Two unequal rooms joined by three doors

The hard box 0 < x < 14, 0 < y < 7 has a thin hard wall at x = 8, open for 0 < y < 1, 2 < y < 3 and 4 < y < 6. Bound the lowest levels of the continuum −∇².

Bounds, including those on the lowest level's shift, are rounded outwards (lower ones down, upper ones up). Gaps, percentages and the shift come from the printed numbers.

Without the wall, the first levels are 5π²/196 = 0.2518 and 2π²/49 = 0.4028. With the doors shut, the first is 113π²/3136 = 0.3556331. At energy E, the mode sin qy with q = mπ/7 has κ = √(q² − E), and with unit value at the wall and zero at both ends, its slope drops there by D = κ(coth 8κ + coth 6κ).

Weinstein's method lowers the levels by relaxing ψ = 0 on the wall to the single condition ∫gψ dy = 0. Take g = 4 on (1, 1.25), 3 on (1.25, 1.75), 8 on (1.75, 2), 10 on (3, 3.25), 6 on (3.25, 3.75), 12 on (3.75, 4), 8 on (6, 6.25) and 1 on (6.25, 7), so that G = ∫g sin qy dy = [4 cos(q) − cos(5q/4) + 5 cos(7q/4) − 8 cos(2q) + 10 cos(3q) − 4 cos(13q/4) + 6 cos(15q/4) − 12 cos(4q) + 8 cos(6q) − 7 cos(25q/4) − cos(7q)]/q. At E = 0.345:

m | κ | D | G | G²/D ≤
1 | 0.37892i | −3.744 | 12.2104 | −39.82
2 | 0.6787 | 1.358 | 2.459 | 4.46
3 | 1.2115 | 2.423 | −2.076 | 1.78
4 | 1.6964 | 3.393 | −1.026 | 0.32
5 | 2.16576 | 4.3315 | 7.3083 | 12.34
6 | 2.628 | 5.256 | −5.164 | 5.08
7 | 3.086 | 6.172 | −5.932 | 5.71
8 | 3.542 | 7.084 | −0.997 | 0.15
9 | 3.9963 | 7.993 | 3.188 | 1.28
10 | 4.4494 | 8.899 | 1.663 | 0.32

The later terms add at most 6.16, for a total of at most −2.22. A negative total means that the constraint removes the one level below E, so λ₁ ≥ 0.345. From above, let ψ solve −∇²ψ = Eψ in each room. Across the doors it is piecewise linear, with 0 at the ends and 1 at 0.5, 4 at 2.5, 6 at 4.5, 6 at 5 and 5 at 5.5. Its transform is F = [4 sin(q/2) − 2 sin(q) − 8 sin(2q) + 16 sin(5q/2) − 8 sin(3q) − 12 sin(4q) + 12 sin(9q/2) + 2 sin(5q) + 8 sin(11q/2) − 10 sin(6q)]/q². At E = 0.349:

m | κ | D | F | F²D ≤
1 | 0.384161i | −5.962 | 8.4846 | −429.1
2 | 0.6758 | 1.352 | −5.828 | 46.0
3 | 1.210 | 2.420 | 2.651 | 17.1
4 | 1.695 | 3.390 | 1.479 | 7.5
5 | 2.165 | 4.330 | −5.5295 | 132.4
6 | 2.627 | 5.254 | 3.734 | 73.3
7 | 3.0855 | 6.171 | 2.432 | 36.5
8 | 3.5415 | 7.083 | −0.256 | 0.5
9 | 3.996 | 7.992 | −0.210 | 0.4
10 | 4.449 | 8.898 | −0.658 | 3.9

The later terms add at most 71.3, for a total of at most −40.2. This has the sign of ∫|∇ψ|² − Eψ², so λ₁ ≤ 0.349. With several functions of each kind the sums become matrices, whose negative eigenvalues count the levels. The first row below starts afresh, with a constant g on each piece of wall and a single hat function in each door, and later rows subdivide these, most finely near the wall's tips.

functions g, ψ | λ₁ | λ₂ | λ₃ | λ₄ | λ₁'s gap/shift | time
3, 3 | 0.3441 to 0.3495 | 0.4530 to 0.4624 | 0.771 to 0.793 | 0.936 to 0.951 | 59% | 0.2 s
11, 10 | 0.3456 to 0.3474 | 0.4555 to 0.4585 | 0.7780 to 0.7841 | 0.9440 to 0.9467 | 20% | 0.2 s
22, 21 | 0.34624 to 0.34668 | 0.4565 to 0.4574 | 0.7801 to 0.7818 | 0.9450 to 0.9458 | 4.8% | 0.4 s
49, 48 | 0.346435 to 0.346472 | 0.4568 to 0.4570 | 0.7808 to 0.7810 | 0.9453 to 0.9455 | 0.40% | 0.6 s

The shift of λ₁ from the shut room is 0.009161 to 0.009199, and the table divides by the first. That is 8.8% of what removing the wall would give, with 57% of it open.